Choosing moments to bound the energy of a C₁₄H₁₄ hydrocarbon with one hexagon in the Hubbard model

The molecule is C₁₄H₁₄, with the SMILES C=CC(=C)C=CC=C1C=CC=CC1=C. Its 14 carbons, numbered in that order, have one π orbital each, and the 14 bonds are 1–2–3–4, 5–6–…–14, 3–5 and 8–13. The Hamiltonian is H = −t Σ hᵢⱼ + U Σ nᵢ↑nᵢ↓, where hᵢⱼ = Σσ (c†ᵢσ cⱼσ + h.c.) hops along a bond. Here t = 1 and U = 3, so energies are in units of t.

E₀ is the lowest energy of this finite lattice model with 14 π electrons. Which of nine families of constraints raise a lower bound on it most cheaply?

Bounds are rounded outwards (lower ones down, upper ones up). Unless stated otherwise, gaps and percentages come from the printed numbers.

The Hückel levels are ±2.239, ±1.958, ±1.460, ±1.249, ±1, ±0.651 and ±0.192, so 14 free electrons close a shell below a gap of 0.384, at a total of −17.50. With the interaction, the best determinant found, which breaks spin symmetry with |n↑ − n↓| up to 0.81, gives E₀ ≤ −8.214, and a matrix-product state of bond dimension 200 gives E₀ ≤ −9.602. Their difference, 1.388, serves as the correlation energy.

A ground state makes the matrix ⟨A†B⟩ positive semidefinite for A, B in any list of operators, and has ⟨A†(Σnᵢ − 14)⟩ = 0, so the least ⟨H⟩ under these conditions is a lower bound. The first list has 1, cᵢσ, nᵢ, nᵢ↑nᵢ↓, cᵢ↑cᵢ↓, the spins Sᵢ and their adjoints. Averaging over spin rotations and particle–hole conjugation leaves 427 unknown moments, and the bound is −17.499, which up to rounding is no better than dropping the interaction. No state has the optimal moments found. They make atom 2 empty, single and double with probabilities p₀ = 0.000, p₁ = 1.000 and p₂ = 0.000, for which Cauchy–Schwarz limits √(⟨h₁₂⟩² + ⟨h₂₃⟩²) to √(8p₁)(√p₀ + √p₂) = 0.00, yet they have √(1.826² + 0.802²) = 1.99.

At atom 3 the equations of motion are
  [c₃↑, H] = −c₂↑ − c₄↑ − c₅↑ + 3n₃↓c₃↑,
  [n₃↓c₃↑, H] = 3n₃↓c₃↑ − (n₃↓c₂↑ − S⁻₃c₂↓ + c†₂↓c₃↑c₃↓) − (n₃↓c₄↑ − S⁻₃c₄↓ + c†₄↓c₃↑c₃↓) − (n₃↓c₅↑ − S⁻₃c₅↓ + c†₅↓c₃↑c₃↓).
They suggest some of these nine candidates, each taken together with adjoints, spin-rotated images and i ↔ j:
- Hubbard operators: nᵢ↓cᵢ↑ on the 14 atoms
- bond hops: c†ᵢσ cⱼσ′ on the 14 bonds
- bond pairs: cᵢσ cⱼσ′ on the 14 bonds
- spin-dressed electrons: Sᶻᵢcⱼ↑ + S⁻ᵢcⱼ↓ on the 14 bonds
- charge-dressed electrons: nᵢcⱼ↑ on the 14 bonds
- spin-3/2 operators: S⁺ᵢcⱼ↓ on the 14 bonds
- spin-dressed Hubbard operators: Sᶻᵢ(nⱼ↓ − ½)cⱼ↑ + S⁻ᵢ(nⱼ↑ − ½)cⱼ↓ on the 14 bonds
- distant hops: c†ᵢσ cₖσ′ on the 17 pairs i, k two bonds apart
- two-site density matrices: ρ ⪰ 0 on the 14 bonds

Each round tries every candidate left. The table gives the share of the remaining gap that it closes, and in brackets the moments that it adds. Of those that close at least 2% and a third of the round's largest share, the best per added moment is kept. A row ends when its family is kept. We stop after six rounds. Figures for sets whose bounds aren't printed use unrounded values.

candidate | round 1 | round 2 | round 3 | round 4 | round 5 | round 6
Hubbard operators | 87% (133) | 79% (119)
bond hops | 84% (515) | 75% (515) | 6% (515) | 13% (498) | 0.2% (498) | 0% (498)
bond pairs | 48% (182) | 29% (182) | 0% (182) | 0% (165) | 0% (165) | 0% (165)
spin-dressed electrons | 0% (347) | 42% (333) | 53% (501)
charge-dressed electrons | 61% (347) | 39% (333) | 18% (501) | 6% (797) | 5% (797) | 4% (1093)
spin-3/2 operators | 0% (213) | 11% (199) | 0% (199) | 18% (148)
spin-dressed Hubbard operators | 0% (381) | 14% (367) | 24% (501) | 32% (780) | 24% (780)
distant hops | 0% (924) | 10% (924) | 0% (890) | 12% (835) | <0.1% (835) | 0% (835)
two-site density matrices | 36% (14)

round | added | moments | largest block | seconds for the kept set | E₀ ≥ | gap/correlation energy
1 | two-site density matrices | 441 | 15 | 0.4 | −14.639 | 363%
2 | Hubbard operators | 560 | 28 | 0.5 | −10.648 | 75%
3 | spin-dressed electrons | 1061 | 56 | 1.5 | −10.089 | 35%
4 | spin-3/2 operators | 1209 | 56 | 1.9 | −10.002 | 29%
5 | spin-dressed Hubbard operators | 1989 | 84 | 5.0 | −9.905 | 22%
6 | charge-dressed electrons | 3082 | 112 | 16 | −9.893 | 21%

The spin-dressed electrons work together with the two-site density matrices: they raise the bound by under 0.001 in round 1, but by 2.110 in round 2. Once the Hubbard operators are in, the gain from bond hops falls from 3.789 to 0.066. Leaving one family out of the final set multiplies its gap by 1.07 (two-site density matrices), 3.7 (Hubbard operators), 2.3 (spin-dressed electrons), 1.07 (spin-3/2 operators), 1.31 (spin-dressed Hubbard operators) and 1.04 (charge-dressed electrons).

Here are some uncertified moments of the optima found, beside the trial state's. Some spin correlations are left out.

moment | round 1 | round 2 | round 6 | trial state
⟨n₁↑n₁↓⟩ | 0.090 | 0.085 | 0.103 | 0.102
⟨n₂↑n₂↓⟩ | 0.090 | 0.117 | 0.128 | 0.126
⟨n₃↑n₃↓⟩ | 0.047 | 0.138 | 0.150 | 0.150
⟨n₄↑n₄↓⟩ | 0.046 | 0.065 | 0.087 | 0.096
⟨n₅↑n₅↓⟩ | 0.055 | 0.101 | 0.124 | 0.127
⟨h₁₂⟩ | 1.539 | 1.419 | 1.487 | 1.494
⟨h₂₃⟩ | 1.128 | 0.857 | 0.746 | 0.710
⟨h₃₄⟩ | 1.155 | 1.198 | 1.232 | 1.310
⟨h₃₅⟩ | 1.164 | 0.937 | 0.928 | 0.821
⟨h₅₆⟩ | 1.255 | 1.155 | 1.181 | 1.242
⟨S₁·S₂⟩ | – | – | −0.507 | −0.515
⟨S₂·S₃⟩ | – | – | −0.120 | −0.113
⟨S₃·S₄⟩ | – | – | −0.370 | −0.404
⟨S₃·S₅⟩ | – | – | −0.204 | −0.156

The mean occupations per one-electron orbital, each rounded on its own, are:

level | round 1 | round 2 | round 6 | trial state
−2.239 | 1.990 | 1.948 | 1.928 | 1.917
−1.958 | 1.971 | 1.934 | 1.906 | 1.894
−1.460 | 1.988 | 1.889 | 1.885 | 1.868
−1.249 | 1.980 | 1.857 | 1.861 | 1.851
−1.000 | 1.976 | 1.800 | 1.832 | 1.823
−0.651 | 1.970 | 1.655 | 1.736 | 1.739
−0.192 | 1.952 | 1.248 | 1.375 | 1.486
0.192 | 0.048 | 0.752 | 0.625 | 0.514
0.651 | 0.030 | 0.345 | 0.264 | 0.261
1.000 | 0.024 | 0.200 | 0.168 | 0.177
1.249 | 0.020 | 0.143 | 0.139 | 0.149
1.460 | 0.011 | 0.110 | 0.115 | 0.132
1.958 | 0.029 | 0.066 | 0.094 | 0.106
2.239 | 0.010 | 0.052 | 0.072 | 0.083

With the multipliers checked in interval arithmetic, the families kept give −9.893 ≤ E₀ ≤ −9.602. For other values of U, here is the bracket with the first list and Hubbard operators, and the share of it that one more family closes.

U | 1 | 2 | 4 | 8 | 16
E₀ ≤ | −14.293 | −11.674 | −8.005 | −4.568 | −2.379
E₀ ≥ | −14.551 | −12.357 | −9.293 | −5.968 | −3.334
bond hops | 0% | 1% | 3% | 3% | 1%
bond pairs | 0% | 0% | 0% | 0% | 0%
spin-dressed electrons | 50% | 53% | 53% | 55% | 58%
charge-dressed electrons | 17% | 17% | 18% | 20% | 17%
spin-3/2 operators | 0% | 0% | 0% | 0% | 0%
spin-dressed Hubbard operators | 18% | 20% | 28% | 49% | 60%
distant hops | 0% | 0% | 0% | 0% | 0%
two-site density matrices | 0% | 0% | 0% | 0% | 0%